An exciton in a dielectric quantum well

Both carriers lie in the midplane of a slab of width L = 0.5, with 7/3 times its surroundings' permittivity, so v = 1/r + 2Σ 0.4ⁿ/√(r² + 0.25n²) over n ≥ 1. In excitonic units the relative motion in the continuum plane has H = −½∇² + V, with V = −v. Enclose E, the lowest level with angular momentum m = 2.

Bounds are rounded outwards (lower ones down, upper ones up), and coefficients so as to lower each tangent and raise the parabola. Gaps and percentages come from the printed numbers.

On radial functions, with measure r dr, H = −½(d²/dr² + (1/r)d/dr) + 2/r² + V. Near 0, v ≈ 1/r + 2.043, and far out v ≈ (7/3)/r − (35/54)/r³. Since V ≥ −(7/3)/r, the Coulomb level with no nodes, n = 5/2, gives E ≥ −(7/3)²/(2·2.5²) = −98/225. V is convex in 1/r, so it lies above its tangent at r = 2.9, −0.036 − 2.168/r. Hence E ≥ −0.036 − 2.168²/(2·2.5²) ≥ −0.4121. V is concave in r², so it lies below the parabola −0.833 + 0.01624r² that touches at r = 4.1. Its frequency is ω = √0.03248, so E ≤ −0.833 + 3ω ≤ −0.292.

The positive function ψ = r² (r + 0.38)^(0.1862) exp(−0.9r) has
  Hψ/ψ = V − 0.405 + 1.025/r + 1.39258/(r + 0.38) + 0.07576478/(r + 0.38)².
Interval arithmetic shows that this exceeds −0.407 everywhere, so by Barta's theorem E does too.
Some values, each from the unrounded v:
r | r·v | V | tangent | parabola | Hψ/ψ
0.1 | 1.20 | −12.0 | −21.7 | −0.833 | 1.06
0.4 | 1.67 | −4.17 | −5.46 | −0.830 | −0.0989
0.9 | 2.01 | −2.23 | −2.44 | −0.820 | −0.366
2 | 2.22 | −1.11 | −1.12 | −0.768 | −0.404
3 | 2.27 | −0.758 | −0.759 | −0.687 | −0.403
4 | 2.30 | −0.574 | −0.578 | −0.573 | −0.401
5 | 2.31 | −0.462 | −0.470 | −0.427 | −0.400
9 | 2.33 | −0.258 | −0.277 | 0.482 | −0.400
20 | 2.33 | −0.117 | −0.144 | 5.66 | −0.402

Temple's E ≥ ⟨H⟩ − variance/(ρ − ⟨H⟩) needs a floor ρ under all but one level of m = 2. The tangent at r = 5.5, with n = 7/2, gives −0.0068 − 2.277²/(2·3.5²) ≥ −0.2185. That is used as ρ. The trial φ = r² (1 + 0.7r)exp(−1.1r) has Hφ = r² (1.39 − 0.4235r)exp(−1.1r) + (V + 1/r)φ, so ⟨H⟩ ≈ 0.38505 − 0.78548 = −0.40043, the first term being kinetic, with variance 4.90e-4. Subtracting 4.90e-4/0.182 gives E ≥ −0.4032.

Lehmann's and Ritz's bounds from r² (1 + (α − 0.4)r)exp(−αr), with a geometric sequence of α chosen afresh in each row. The moments (uncertified) are Ritz's, and the variance is that of the mixture with the highest Temple bound. Gaps are relative to the binding at the best upper bound.
functions | first α | ratio | ⟨r⟩ | ⟨v⟩ | variance | lower | upper | gap/binding | seconds, given the α
1 | 1.1 | – | 3.34 | 0.785 | 4.9e-4 | −0.4032 | −0.4004 | 0.0070 | 0.008
2 | 1 | 1.5 | 3.49 | 0.761 | 2.7e-5 | −0.40165 | −0.40153 | 3.0e-4 | 0.01
3 | 1 | 1.3 | 3.51 | 0.760 | 3.4e-6 | −0.401571 | −0.401557 | 3.5e-5 | 0.01
5 | 0.9 | 1.2 | 3.51 | 0.759 | 3.4e-7 | −0.4015659 | −0.4015646 | 3.2e-6 | 0.02
8 | 0.7 | 1.3 | 3.51 | 0.759 | 1.6e-8 | −0.401564756 | −0.401564700 | 1.4e-7 | 0.02

So −0.401564756 ≤ E ≤ −0.401564700. Half of the variance comes from r < 2.6 with one function, and from r < 12 with 8. Relative to the binding energy, the earlier lower bounds fall short of the best upper one by 8.5% (Coulomb), 2.6% (tangent) and 1.4% (Barta).

Some low levels:
m, level | tangent | parabola | lower | upper
0, 1 | −3.876 | −1.715 | −3.60868 | −3.60867
1, 1 | −0.975 | −0.609 | −0.90552 | −0.90551
0, 2 | −0.975 | −0.292 | −0.77491 | −0.77490
2, 1 | −0.4121 | −0.292 | −0.40157 | −0.40156
1, 2 | −0.4121 | −0.1681 | −0.36938 | −0.36937
0, 3 | −0.4121 | −0.1082 | −0.33205 | −0.33203
So 2p lies at least 0.13 below 2s, with which 1/r makes it degenerate. The first two s levels' upper bounds give binding energies in the ratio 4.7, against 9 for 1/r.